Boundary terms in a cluster bound for the t–J model on the kagome strip at n = 7/10

Spin-½ electrons move on an infinite one-dimensional lattice with sites A, B, C, D and E in each cell, and the operators c are projected so that no site is doubly occupied. Each cell's bonds, with the far end's cell offset in brackets, are of three types:
  α (spokes): A–B, A–C, A–D, A–E
  β (edges): B–D, C–E
  γ (edges): D–B(1), E–C(1)
Coordination numbers are 4 for A, and 3 for B, C, D and E.

  H = Σ_bonds [−t T_ij + J(S_i·S_j − (1/4) n_i n_j)],

with T_ij = Σ_σ (c†_iσ c_jσ + h.c.), n_i = n_i↑ + n_i↓ and S_i the spin at i. Here t = −1 and J = 0.4. There are n = 7/10 electrons per site, or 7/2 per cell, and e is the ground-state energy per site.

Take the cluster A0 B0 C0 D0 E0 B1, with sites numbered 1 to 6 in that order. Sites are named by position, so B1 is site B of cell 1. Which equalities between the means of equivalent operators raise its lower bound on e most, starting from equal weights?

Bounds are rounded outwards (lower ones down, upper ones up). Gaps and percentages come from the printed numbers.

Averaging a ground state over the lattice's symmetries keeps its energy and gives equivalent terms equal means. The equivalent sites are B ~ C ~ D ~ E. So if a cluster operator h has the same total coefficient, for each type of term, as one cell of H − μ Σ n_i, then 5e − 3.5μ = ⟨h⟩, which is at least the lowest level λ of h over all sectors of particle number and Sᶻ. Each bound has its own best μ, and a cluster's means refer to a mixture of the lowest states of h with the right density. The cluster has the bonds α 12 13 14 15, β 24 35, γ 46. Equal weights give
  h = (T_12 + T_13 + T_14 + T_15 + T_24 + T_35) + 2 T_46 + 0.4(S_1·S_2 + S_1·S_3 + S_1·S_4 + S_1·S_5 + S_2·S_4 + S_3·S_5) − 0.1(n_1 n_2 + n_1 n_3 + n_1 n_4 + n_1 n_5 + n_2 n_4 + n_3 n_5) + 0.8 S_4·S_6 − 0.2 n_4 n_6 − μ[n_1 + 0.8(n_2 + n_3 + n_4 + n_5 + n_6)],
and e ≥ −0.9285 at μ ≈ 1.28. The largest sector has 90 states. Some of the means that should agree are (uncertified)
  T_12 −0.297, T_13 −0.524, T_14 −0.280, T_15 −0.524;
  S_1·S_2 0.023, S_1·S_3 0.018, S_1·S_4 −0.023, S_1·S_5 0.018;
  n_1 n_2 0.562, n_1 n_3 0.419, n_1 n_4 0.408, n_1 n_5 0.419;
  T_24 −0.475, T_35 −0.622;
  S_2·S_4 −0.207, S_3·S_5 0.094;
  n_2 n_4 0.444, n_3 n_5 0.378;
  n_2 0.829, n_3 0.689, n_4 0.609, n_5 0.689, n_6 0.675.

Upper bounds come from trial states. Uncorrelated sites, filled at random, have energy −0.0784. A Fermi sea with one fixed spin direction on each site (a net spin of 0.35 per site) gives e ≤ −0.7155. Matrix-product states of bond dimension 16, 40 and 100 give e ≤ −0.7740, −0.7891 and −0.7942. A gap is the distance from a lower bound to −0.7942, relative to the energy −0.0784 + 0.7942 = 0.7158 gained over the uncorrelated sites.

If operators F and G are equivalent in the lattice, a multiple of F − G may be added to h, and the best one forces ⟨F⟩ = ⟨G⟩. We write S_ij = ½ c†_i σ c_j + h.c. (σ being the Pauli matrices). For the five types of operator whose means disagree most, among simple ones on up to three orbitals, imposing just the most violated relation gives
  S_3·S_5 − S_2·S_4, with mean 0.301: e ≥ −0.9227;
  n_4 T_12 − n_3 T_15, with mean 0.270: e ≥ −0.9170;
  n_3 T_14 − n_2 T_15, with mean 0.270: e ≥ −0.9172;
  n_5 T_14 − n_2 T_13, with mean 0.270: e ≥ −0.9172;
  T_14 − T_15, with mean 0.244: e ≥ −0.9217.
Each step below makes such trials and keeps the best, reoptimizing all coefficients. An arrow is a translation, and ~ another symmetry.
step | F | G | their sites | ⟨F⟩, ⟨G⟩ before | both after | lower bound | its rise as a share of the starting gap
1 | n_4 T_12 | n_3 T_15 | D0 A0 B0 ~ C0 A0 E0 | −0.254, −0.524 | −0.379 | −0.9170 | 8.6%
2 | n_4 T_15 | n_2 T_13 | D0 A0 E0 ~ B0 A0 C0 | −0.219, −0.386 | −0.280 | −0.9119 | 3.8%
3 | S_1·S_2 | S_1·S_4 | A0 B0 ~ A0 D0 | 0.107, −0.044 | 0.017 | −0.9072 | 3.5%
4 | n_3 T_14 | n_2 T_15 | C0 A0 D0 ~ B0 A0 E0 | −0.203, −0.340 | −0.281 | −0.9025 | 3.5%
5 | n_6 | n_5 | B1 ~ E0 | 0.770, 0.656 | 0.708 | −0.8980 | 3.4%
6 | n_3 T_24 | n_2 T_35 | C0 B0 D0 ~ B0 C0 E0 | −0.350, −0.454 | −0.397 | −0.8962 | 1.3%
7 | n_3 n_5 | n_2 n_4 | C0 E0 ~ B0 D0 | 0.430, 0.380 | 0.403 | −0.8939 | 1.7%
8 | S_1·S_24 | S_1·S_35 | A0 B0 D0 ~ A0 C0 E0 | −0.068, −0.127 | −0.078 | −0.8922 | 1.3%
9 | T_23 | T_45 | B0 C0 ~ D0 E0 | 0.109, 0.056 | 0.088 | −0.8920 | 0.1%

At step 3 the largest mismatch, 0.182 between T_34 and T_25, would have gained 0.0022, against 0.0047 for the one kept. Steps 1, 2, 4, 6, 8 and 9 bring in operators that h did not contain. Rounded to three decimals, the final certificate, at μ = 0.56, adds to h
  0.288(n_4 T_12 − n_3 T_15) + 0.382(n_4 T_15 − n_2 T_13) + 0.39(S_1·S_2 − S_1·S_4) + 0.366(n_3 T_14 − n_2 T_15) + 0.434(n_6 − n_5) + 0.588(n_3 T_24 − n_2 T_35) + 0.523(n_3 n_5 − n_2 n_4) + 0.19(S_1·S_24 − S_1·S_35) + 0.026(T_23 − T_45).
With 0, 1, 2, … electrons the lowest levels are about 0.00, −2.70, −5.05, −6.420, −6.420, −6.420, −5.11. The proved minimum gives e ≥ [−6.4204 + 0.56 × 3.5]/5 ≥ −0.8921. A separate certificate, not shown, has less rounded coefficients, and its own minimum over all particle numbers gives −0.8920.

Optimizing the weights of H's terms imposes 16 relations and gives −0.8889. Whole families add to that:
family | more relations | lower bound | share of that gap closed
+ n_k S_i·S_j | 21 | −0.8866 | 2.4%
+ S_k·S_ij | 21 | −0.8868 | 2.2%
+ n_k T_ij | 21 | −0.8877 | 1.3%
+ n_k n_i n_j | 6 | −0.8882 | 0.7%
+ n_i n_j | 2 | −0.8887 | 0.2%
+ the families on up to two orbitals together | 6 | −0.8887 | 0.2%
+ the families on up to three orbitals together | 75 | −0.8848 | 4.3%
The single families' largest mismatches at the optimized weights are n_4 S_1·S_2 −0.001 against n_2 S_1·S_4 −0.017; S_2·S_14 −0.064 against S_4·S_12 −0.086; n_4 T_35 −0.392 against n_2 T_35 −0.400; n_3 n_4 n_5 0.289 against n_2 n_3 n_5 0.279; n_4 n_5 0.495 against n_2 n_3 0.490.
The families T_ij and S_i·S_j, with four relations in all, gain next to nothing alone and have no row. The last row took 2 s from a warm start, and the nine chosen relations reach 84% of its gain over their starting point.

The gap 0.0906 of the best bound splits among the terms of H by the difference of their uncertified means:
term | coefficient per site | mean in the bound | in the best trial state | part of the gap
T_ij on α bonds | 0.8 | −0.400 | −0.426 | −0.021
S_i·S_j on α bonds | 0.32 | 0.028 | 0.002 | −0.008
n_i n_j on α bonds | −0.08 | 0.437 | 0.411 | 0.002
T_ij on β bonds | 0.4 | −0.566 | −0.465 | 0.040
S_i·S_j on β bonds | 0.16 | −0.135 | −0.033 | 0.016
n_i n_j on β bonds | −0.04 | 0.410 | 0.449 | −0.002
T_ij on γ bonds | 0.4 | −0.535 | −0.371 | 0.066
S_i·S_j on γ bonds | 0.16 | −0.274 | −0.277 | −0.0005
n_i n_j on γ bonds | −0.04 | 0.422 | 0.479 | −0.002

Result: −0.8848 ≤ e ≤ −0.7942, a gap of 13%. The lower bound comes from adding the families on up to three orbitals together, by a separate certificate that is not shown. The best mean-field energy found, −0.7155, is too high by 0.0787 to 0.1693.